Hydrogen near a hard wall

Let r₁ and r₂ be the distances from z = −0.5 and z = 0.5 on the axis. An electron is kept to z > 0, with ψ = 0 on the boundary and H = −½∇² − 1/r₂, in atomic units. Enclose E, the lowest level with L_z = 0, in the 3D continuum.

Bounds are rounded outwards (lower ones down, upper ones up), as are the least and greatest ratios before they are added. Gaps come from the printed numbers.

Removing the wall gives E ≥ −1/2. Moving it up to the nucleus instead gives E ≤ −1/8.

With ξ, η = (r₁ ± r₂) and ψ = f(ξ)g(η), 2r₁r₂(H − ε)ψ/ψ = α(ξ) + β(η), where
  αf = (1 − ξ²)f″ − 2ξf′ − (½εξ² + ξ)f,
  βg = (η² − 1)g″ + 2ηg′ + (½εη² − η)g.
For positive f and g that vanish at the wall, min α + min β ≥ 0 proves E ≥ ε, and max α + max β ≤ 0 proves E ≤ ε, since (H − ε)ψ/ψ then has one sign (Barta). Write ε = −p²/0.5. Put t = (ξ − 1)/(ξ + 1) in f and η = 1 − t in g, with derivatives in t from now on. The form f = e^(−pξ)(ξ + 1)^σ u(t), with σ = 0.5/p − 1, keeps α bounded. When a quotient's numerator and denominator are expanded in t^j(1 − t)^(n − j), it is a weighted mean of the ratios of their coefficients.

At p = 0.302:
  22801αu = −(22801t − 45602t² + 22801t³)u″ − (22801 − 43247.608t − 7097t²)u′ − (21898.653596 + 9801t)u,
  u = 14 + 3t,
  α = (−374984.150344 − 73167.136788t − 8112t²)/[22801(14 + 3t)],
  with ratios −374984.150344/319214 ≈ −1.1747, −823135.437476/706831 ≈ −1.1645, −456263.287132/387617 ≈ −1.1771.
  βg = −(2t − t²)g″ − (2 − 2t)g′ − (1.091204 − 1.182408t + 0.091204t²)g, and a finite β needs g″(1) = 0,
  g = (1 − t)(73 − 10t + 2t² + 3t³ − 2t⁴ + t⁵) = 73 − 83t + 12t² + t³ − 5t⁴ + 3t⁵ − t⁶,
  β = (86.342108 + 1.227824t − 62.66438t² + 130.003244t³ − 114.452776t⁴ + 38.270368t⁵ + 1.364816t⁶ − 0.091204t⁷)/(73 − 10t + 2t² + 3t³ − 2t⁴ + t⁵),
  with ratios 86.342108/73 ≈ 1.1828, 605.62258/501 ≈ 1.2088, 1757.886832/1475 ≈ 1.1918, 2857.072484/2418 ≈ 1.1816, 2825.44666/2385 ≈ 1.1847, 1679.889332/1416 ≈ 1.1864, 553/469 ≈ 1.1791, 80/67 ≈ 1.1940.
Since −1.178 + 1.179 > 0, E ≥ −0.18241.

At p = 0.298:
  22201αu = −(22201t − 44402t² + 22201t³)u″ − (22201 − 40767.592t − 7897t²)u′ − (22046.666396 + 10201t)u,
  u = 4 + t,
  α = (−110387.665584 − 22083.074396t − 2304t²)/[22201(4 + t)],
  with ratios −110387.665584/88804 ≈ −1.2430, −242858.405564/199809 ≈ −1.2155, −134774.73998/111005 ≈ −1.2141.
  βg = −(2t − t²)g″ − (2 − 2t)g′ − (1.088804 − 1.177608t + 0.088804t²)g,
  g = (1 − t)(48 − 7t + 3t² − t³ + t⁴) = 48 − 55t + 10t² − 4t³ + 2t⁴ − t⁵,
  β = (57.737408 − 15.853188t + 36.22774t² − 54.756744t³ + 27.467176t⁴ + 1.266412t⁵ − 0.088804t⁶)/(48 − 7t + 3t² − t³ + t⁴),
  with ratios 57.737408/48 ≈ 1.2029, 330.57126/281 ≈ 1.1764, 823.02292/688 ≈ 1.1963, 1086.370496/901 ≈ 1.2057, 788.092624/666 ≈ 1.1833, 304/264 ≈ 1.1515, 52/44 ≈ 1.1818.
Since −1.214 + 1.206 < 0, E ≤ −0.17760.

Polynomials fitted to flatten α and β do better, and are checked exactly. Numerical solutions guide the fits and each ε. The ranges are taken at ε ≈ E, and gaps are relative to the free level's binding 1/2.
degree | range of α | range of β | lower | upper | relative gap | seconds
2 | 5.0e-4 | 1.1 | −0.22 | −0.10 | 0.24 | 0.1
3 | 7.5e-5 | 0.23 | −0.192 | −0.166 | 0.052 | 0.2
4 | 1.4e-5 | 0.062 | −0.1835 | −0.1772 | 0.013 | 0.1
6 | 8.0e-7 | 0.0024 | −0.18062 | −0.18037 | 5.0e-4 | 0.1
8 | 6.6e-8 | 9.1e-5 | −0.1805013 | −0.1804921 | 1.8e-5 | 0.1
11 | 2.4e-9 | 6.1e-7 | −0.180496828 | −0.180496767 | 1.2e-7 | 0.2
α and β approach the separation constants −1.191 and 1.191 (uncertified).

Varying the nucleus's z:
nucleus's z | lower | upper
0.35 | −0.15665 | −0.15664
0.45 | −0.17158 | −0.17157
0.5 | −0.18050 | −0.18049
0.7 | −0.22612 | −0.22611